Lattice gas on the lattice of A15 chains, with a hard core, V₃ and V₄

The infinite lattice of A15 chains has sites (0,2,−1), (2,−1,0), (2,1,0), (0,2,1), (−1,0,2), (1,0,2), repeated with periods (4,0,0), (0,4,0) and (0,0,4), with metric R² = x² + y² + z². Each site has an occupation n = 0 or 1, and H = Σ V nᵢnⱼ, counting each pair once, with couplings labelled by symmetry class. No two particles may form a pair of class 1 or 2.

class | R² | example | pairs per site
1 | 4 | (2,−1,0) to (2,1,0) | 1
2 | 6 | (2,1,0) to (0,2,1) | 4
3 | 14 | (−2,1,0) to (1,0,2) | 8
4 | 16 | (−2,1,0) to (2,1,0), no site at its midpoint | 2

Bound the least energy per site E₀ at each density θ from 0 to close packing, for (V₃, V₄) = (6, 5) and (8, −3).

With spatial averages θ = ⟨n⟩ and P = ⟨nᵢnⱼ⟩, the energy per site is E = 8V₃P₃ + 2V₄P₄. An inequality that holds in every state of a small cluster can be averaged over all the cluster's symmetry images. That makes it a linear constraint on these moments in any configuration, periodic or not. Below, a, b, c, … are the values on a cluster's sites, in order, and brackets give the classes of their pairs. Coexisting domains of two structures attain the chord between their points (θ, E). Kanamori's method proves a chord to be E₀ by writing E minus the chord as a sum of nonnegative terms.

For (6, 5), E = 48P₃ + 10P₄. A search of periodic cells suggests these structures, with moments (θ, P₃, P₄):
I: the empty lattice; (0, 0, 0); E = 0
II: particles only where 2x + y + z ≡ 0 mod 8 (12-site cell, space group P4₂/nnm); (1/6, 0, 0); E = 0
III: particles only at (0,−2,−5), (0,2,−5), (−1,0,−2), (3,0,−2), (1,4,−2), (0,−2,1), (4,−2,1), (0,2,1), (4,2,1), (−2,−1,4), (2,1,4), (−2,3,4), (2,5,4), (0,−2,7), (0,2,7), (1,0,10), with periods (8,0,0), (0,8,0), (4,4,12) (72-site cell, space group I4₁/acd); (2/9, 1/18, 1/9); E = 34/9
IV: particles only at (−1,0,−2), (2,−1,0), (0,2,1), (5,0,2), (0,−2,3), (2,1,4), with periods (4,4,4), (4,−4,4), (−4,4,4) (24-site cell, space group I-43d); (1/4, 1/8, 0); E = 6

Chord I–II is exact, as E = 48P₃ + 10P₄ ≥ 0.
On the 6-site cluster a (0,2,−1), b (−2,1,0), c (2,1,0), d (0,2,1), e (−1,0,2), f (1,0,2) [ab, ac, ad, bd, be, cd, cf, de, df, ef excluded; ae, af, bf, ce in class 3; bc in 4], the integer N = a+b+c+d+e+f has ⟨N⟩ = 6θ and ⟨N²⟩ = 6θ + 8P₃ + 2P₄, so (N−1)(N−2) ≥ 0 gives L₁ = 1 − 6θ + 4P₃ + P₄ ≥ 0.
On the 6-site cluster a (0,2,−1), b (2,−1,0), c (2,1,0), d (0,2,1), e (−1,0,2), f (1,0,2) [ac, ad, bc, bf, cd, cf, de, df, ef excluded; ab, ae, af, bd, be, ce in 3], N = a+b+c+d+e+f has ⟨N⟩ = 6θ and ⟨N²⟩ = 6θ + 12P₃, so (N−1)(N−2) ≥ 0 gives L₂ = 1 − 6θ + 6P₃ ≥ 0.
Chord II–III is exact, as E − (68θ − 34/3) = 10L₁ + (4/3)L₂ ≥ 0.
On a (2,−1,0), b (2,1,0), c (0,2,1), d (1,0,2), e (3,0,2) [ab, ad, ae, bc, bd, be, cd, de excluded; ac, ce in 3], N = a+b+c+d+e has ⟨N⟩ = 5θ and ⟨N²⟩ = 5θ + 4P₃, so (N−1)(N−2) ≥ 0 gives L₃ = 1 − 5θ + 2P₃ ≥ 0.
Chord III–IV is exact, as E − (80θ − 14) = 10L₁ + 4L₃ ≥ 0.
On (2,−1,0), (2,1,0), (−1,0,2) [ab excluded; ac, bc in 3], (a+b−c)(a+b−c−1) ≥ 0 gives L₄ = θ − 2P₃ ≥ 0.
Also 1/4 − θ = (1/4)L₃ + (1/4)L₄, so IV is close-packed.

So at chemical potential μ the ground state has θ = 1/6 for 0 < μ < 68 and θ = 2/9 for 68 < μ < 80. A linear program at fixed θ also bounds E₀, starting from the range that the one-site moment leaves each term alone (Fréchet's inequalities). The table gives its bound at the θ of II, III and IV as larger clusters are admitted, and the worst gap there, relative to |E| = 6 of IV.

θ | 1/6 | 2/9 | 1/4 | gap
each term alone (Fréchet) | 0 | 0 | 0 | 100%
plus L on ≤ 3 sites | 0 | 0 | 0 | 100%
plus L on ≤ 5 sites | 0 | 8/3 | 6 | 19%
plus L on ≤ 6 sites | 0 | 34/9 | 6 | 0

For (8, −3), E = 64P₃ − 6P₄. The candidates are:
I: θ = 0, E = 0
V: particles only where z ≡ 1 mod 4 (6-site cell, space group P-4m2); (1/6, 0, 1/6); E = −1
VI: particles only where 3x + 3y + 2z ≡ 0, 3 mod 12 (18-site cell, space group Ama2); (2/9, 1/18, 1/6); E = 23/9
IV: θ = 1/4, E = 8

On (−2,1,0), (2,1,0), (1,0,2) [bc excluded; ac in 3; ab in 4], (b+c−a)(b+c−a−1) ≥ 0 gives L₅ = θ − P₃ − P₄ ≥ 0.
Chord I–V is exact, as E + 6θ = 6L₅ + 70P₃ ≥ 0.
Chord V–VI is exact, as E − (64θ − 35/3) = (35/3)L₂ + 6L₅ ≥ 0.
On a (−1,0,−2), b (0,−2,−1), c (0,2,−1), d (−2,−1,0), e (2,−1,0), f (2,1,0), g (2,3,0), k (0,2,1), l (−1,0,2), m (1,0,2), o (3,0,2), p (3,4,2), r (0,2,3), s (4,2,3), t (2,3,4), add these lines, whose means follow the arrows:
  2(c + e + g + l + o + r) − 3(f + k + m) → 3θ
  −2(ae + bl + cd + gs + ot + pr) − 3(ce + cl + el + go + gr + or) → −30P₃
  −2(al + bc + de + gt + op + rs) → −12P₄
Over 354 allowed states the least sum is −3, so L₆ = 1 + θ − 10P₃ − 4P₄ ≥ 0.
Chord VI–IV is exact, as E − (196θ − 41) = (79/2)L₃ + (3/2)L₆ ≥ 0.
So θ = 1/6 for −6 < μ < 64 and θ = 2/9 for 64 < μ < 196. At θ = 1/4 the linear program's bound, with Fréchet's inequalities always kept, drops from 8 to 29/4 without L₆. No other single L matters there.

The searches whose results were kept took 0.9 s, with candidate clusters and inequalities already listed.